The vertical singlet–triplet gap of GaB, by partitioning

GaB has a bond of 2.25 Å, with z pointing from Ga to B. Ĥ is the Coulomb Hamiltonian of 6 electrons (30 more are frozen) in 8 orbitals: 8σ² 9σ² 10σ¹ 4π¹ of Hartree–Fock (ROHF) in cc-pVTZ, and the 4 virtual combinations closest to the STO-3G space. Its rounded integrals define a finite-basis problem, not the continuum one. Energies are in mEh, with totals counted from E(ROHF) = −1947.832 Eh. The spin-averaged Fock levels are 8σ −559 (52% on B), 9σ −357 (75% on Ga), 10σ −113 (81% on B), 4π −91/87, 5π 167/231 and 11σ 397 (59% on Ga). Percentages are uncertified weights of orbitals on atoms and, below, of vectors in excitations i → a of the ROHF determinant (only the largest are listed). The active orbitals are then relaxed to minimize the mean energy of the two states below (CASSCF), and keep their names.

Bound G = E(triplet) − E(singlet) between the lowest states of each spin in these orbitals (labels in C₂v), from growing sets of perturbatively selected configurations. Bounds are rounded outwards. Widths are taken from the printed bounds; other table entries, intermediate steps and diagnostics use unrounded values.

As an exception, the bounds on G come from the printed bounds on the two energies. The Ritz bound U is rounded up.

Each set starts from the heaviest configuration in its spin's lowest state, as found by an untimed diagonalization. The kept configurations give a Ritz bound U, with residual r. Replacing Ĥ's block among the others by anything smaller gives a lower bound, as a small Schur complement. Two choices are a flat floor q, and a scaled diagonal U + κ(D − U), with D each configuration's mean energy. The best q and κ are found from that whole block, and proved by Cholesky factorizations. For small r, the scaled bound is usually about U − e₂/κ, where e₂ = Σr²/(D − U) is the second-order correction.

The singlet (288 ¹B₂ states) starts from ROHF's occupations. Its largest second-order terms are 8.78 (8σ 9σ → 4π 5π), 8.72 (9σ → 11σ) and 6.04 (4π → 5π). With a residual norm of 201.56 and q = 87, the flat bound is 65.59 − √(21.41² + 201.56²) ≈ −137.2.
kept | ms | U | ‖r‖ | q | flat bound | e₂ | κ | scaled bound | state that limits κ
1 | 11 | 44.2 | 202 | 87 | −137.2 | 67.7 | 0.15 | −113.4 | 57% 4π → 5π
4 | 10 | 30.5 | 195 | 149 | −119.0 | 57.7 | 0.25 | −100.7 | 25% 9σ 10σ → 4π²
11 | 9 | 11.1 | 174 | 168 | −111.4 | 40.3 | 0.30 | −90.0 | 32% 9σ 10σ → 4π²
30 | 10 | −19.4 | 112 | 267 | −69.1 | 13.9 | 0.39 | −59.0 | 17% 9σ² → 4π 5π
66 | 12 | −30.7 | 72.5 | 306 | −49.1 | 4.67 | 0.49 | −41.5 | 17% 8σ 10σ → 4π 5π
131 | 19 | −34.7 | 43.3 | 340 | −42.7 | 1.45 | 0.58 | −37.7 | 43% 8σ 10σ → 4π 5π
With 66 kept, the scaled bound is 5.1 under the uncertified −36.363, and the flat one 13. Plain U − e₂ is no bound: with 1 kept it gives −23.5, above that −36.363.

The triplet (384 ³B₂ states) starts from ROHF's occupations. Its largest second-order terms are 9.31 (8σ 9σ → 4π 5π), 5.95 (9σ² → 4π²) and 5.63 (9σ² → 5π²). With a residual norm of 192.86 and q = 43, the flat bound is 23.26 − √(19.74² + 192.86²) ≈ −170.7.
kept | ms | U | ‖r‖ | q | flat bound | e₂ | κ | scaled bound | state that limits κ
1 | 18 | 3.6 | 193 | 43 | −170.7 | 59.6 | 0.14 | −148.0 | 39% 9σ → 10σ
12 | 17 | −14.9 | 166 | 72 | −152.0 | 39.0 | 0.27 | −110.7 | 44% 9σ → 10σ
15 | 17 | −17.9 | 163 | 83 | −147.6 | 36.7 | 0.31 | −105.8 | 28% 9σ 10σ → 4π 5π
38 | 18 | −42.5 | 111 | 215 | −89.9 | 14.2 | 0.39 | −79.4 | 22% 9σ 10σ → 4π 5π
86 | 22 | −55.4 | 63.1 | 251 | −74.0 | 3.81 | 0.44 | −66.9 | 33% 9σ 10σ → 4π 5π
175 | 38 | −58.3 | 41.2 | 468 | −62.1 | 1.34 | 0.57 | −61.0 | 47% 8σ 10σ → 4π 5π
With 86 kept, the scaled bound is 7.0 under the uncertified −59.909, and the flat one 14. Plain U − e₂ is no bound: with 1 kept it gives −56.0, above that −59.909. Ignoring the signs outside the kept 86, as Gershgorin's discs do, would cut κ from 0.44 to −0.54.

Factorizations show that no other symmetry of either spin in this space falls below its bound. Row by row, with the better lower bound, G lies in [−192.2, 117.0], [−141.2, 85.8], [−116.9, 72.1], [−60.0, 16.5], [−36.2, −13.9] and [−26.3, −20.6]. The last is [−0.72, −0.56] eV, with a width of 24% of the uncertified |G| = 23.55 mEh. In this space the triplet is lower, as row 5 is the first to show.

Varying Ga–B, with new orbitals and about 45% kept:
Ga–B | singlet | energy | triplet | energy | G
2.00 Å | ¹A₁, 57% 10σ → 4π | [−35.7, −33.4] | ³B₂, 86% ROHF's occupations | [−47.8, −45.2] | [−14.4, −9.5]
2.25 Å | ¹B₂, 78% ROHF's occupations | [−37.7, −34.7] | ³B₂, 85% ROHF's occupations | [−61.0, −58.3] | [−26.3, −20.6]
2.60 Å | ¹A₁, 83% 4π → 10σ | [−45.5, −40.4] | ³B₂, 83% ROHF's occupations | [−52.7, −50.3] | [−12.3, −4.8]
3.00 Å | ¹A₁, 79% 4π → 10σ | [−41.8, −33.1] | ³B₂, 74% ROHF's occupations | [−37.0, −35.5] | [−3.9, 6.3]
3.60 Å | ¹B₂, 89% ROHF's occupations | [−11.74, −11.41] | ³B₂, 89% ROHF's occupations | [−17.27, −16.93] | [−5.86, −5.19]

So G is lower at 2.25 Å than at any other value shown, and G is higher at 3.00 Å than at any other value shown.